A particle in a wavy disc with the harmonics 2, 3 and 6

A hard wall follows (ρ cos t, ρ sin t), with ρ = 1 + 0.1 cos 2t + 0.15 cos 3t − 0.02 cos 6t. Bound the lowest eigenvalue λ of the continuum −∇² inside.

Bounds, including those on the sums u and v, are rounded outwards (lower ones down, upper ones up). Percentages come from the printed bounds.

The area is 1.01645π, so Faber–Krahn gives λ ≥ 5.689. In polar coordinates, these two sums solve −∇²ψ = k²ψ exactly, for k = 2.42 and 2.58:

u = J₀(2.42r) − 0.02 J₁(2.42r) cos θ + 0.3 J₂(2.42r) cos 2θ + J₃(2.42r) cos 3θ + 0.09 J₄(2.42r) cos 4θ − 1.4 J₅(2.42r) cos 5θ − 13 J₆(2.42r) cos 6θ
v = J₀(2.58r) − 0.15 J₁(2.58r) cos θ + 0.26 J₂(2.58r) cos 2θ + 0.95 J₃(2.58r) cos 3θ + 0.06 J₄(2.58r) cos 4θ − J₅(2.58r) cos 5θ − 9 J₆(2.58r) cos 6θ

Along the part of the wall that symmetry doesn't repeat, with each term rounded to three decimals and left out if that gives zero:

t | r | u on the wall | v on the wall
0° | 1.230 | −0.252 − 0.007 + 0.146 + 0.305 + 0.012 − 0.058 − 0.142 = 0.004 | −0.313 − 0.041 + 0.126 + 0.322 + 0.009 − 0.054 − 0.138 = −0.089
15° | 1.193 | −0.219 − 0.007 + 0.125 + 0.204 + 0.005 − 0.013 = 0.095 | −0.285 − 0.045 + 0.110 + 0.217 + 0.004 − 0.012 = −0.011
30° | 1.070 | −0.092 − 0.008 + 0.069 − 0.004 + 0.028 + 0.067 = 0.060 | −0.169 − 0.055 + 0.062 − 0.003 + 0.026 + 0.066 = −0.073
45° | 0.894 | 0.131 − 0.008 − 0.110 − 0.004 + 0.010 = 0.019 | 0.052 − 0.057 − 0.122 − 0.003 + 0.010 = −0.120
60° | 0.780 | 0.289 − 0.006 − 0.049 − 0.112 − 0.001 − 0.004 − 0.011 = 0.106 | 0.217 − 0.043 − 0.046 − 0.124 − 0.001 − 0.004 − 0.011 = −0.012
75° | 0.807 | 0.251 − 0.003 − 0.089 − 0.086 + 0.001 − 0.009 = 0.065 | 0.176 − 0.022 − 0.084 − 0.096 + 0.001 − 0.008 = −0.033
90° | 0.920 | 0.096 − 0.120 + 0.004 + 0.029 = 0.009 | 0.016 − 0.111 + 0.004 + 0.028 = −0.063
105° | 1.019 | −0.032 + 0.003 − 0.115 + 0.149 + 0.003 + 0.025 = 0.033 | −0.111 + 0.018 − 0.104 + 0.162 + 0.003 + 0.024 = −0.008
120° | 1.080 | −0.103 + 0.005 − 0.069 + 0.238 − 0.004 + 0.017 − 0.070 = 0.014 | −0.179 + 0.031 − 0.062 + 0.257 − 0.003 + 0.016 − 0.069 = −0.009
135° | 1.106 | −0.132 + 0.006 + 0.177 − 0.008 − 0.026 = 0.017 | −0.207 + 0.042 + 0.190 − 0.007 − 0.025 = −0.007
150° | 1.070 | −0.092 + 0.008 + 0.069 − 0.004 − 0.028 + 0.067 = 0.020 | −0.169 + 0.055 + 0.062 − 0.003 − 0.026 + 0.066 = −0.015
165° | 0.981 | 0.017 + 0.010 + 0.111 − 0.137 + 0.003 + 0.006 = 0.010 | −0.063 + 0.071 + 0.101 − 0.149 + 0.002 + 0.005 = −0.033
180° | 0.930 | 0.082 + 0.011 + 0.121 − 0.171 + 0.005 + 0.017 − 0.031 = 0.034 | 0.003 + 0.078 + 0.112 − 0.188 + 0.004 + 0.016 − 0.030 = −0.005

A fine grid with a bound on the second derivative proves u ≥ 0.0028 and v ≤ −0.0019 on the whole wall. As v(0) = 1, a nodal domain of v lies inside, so λ ≤ 2.58² = 6.6564. If u were negative somewhere inside, that nodal domain would have the level 2.42², and so by Faber–Krahn an area of at least 0.9874π. For r ≤ 0.2, |Jₘ(x)| ≤ (x/2)ᵐ/m! gives u ≥ J₀(0.484) − 0.017 > 0. The remaining area 0.97645π is too small. So u is positive, and by Barta λ ≥ 2.42² = 5.8564. Linear programs for the coefficients, which must leave a margin for the gaps in the grid, give:

highest order | lower | upper | gap/upper | time
0 | 3.82 | 9.67 | 60% | 0.2 s
1 | 4.29 | 8.55 | 50% | 0.3 s
2 | 4.59 | 8.51 | 46% | 0.4 s
4 | 5.58 | 6.98 | 20% | 0.5 s
7 | 5.93 | 6.61 | 10% | 0.7 s
11 | 6.10 | 6.43 | 5.1% | 0.9 s
17 | 6.19 | 6.34 | 2.4% | 1.3 s

The best lower bound, 6.19, beats Faber–Krahn by 8.8%.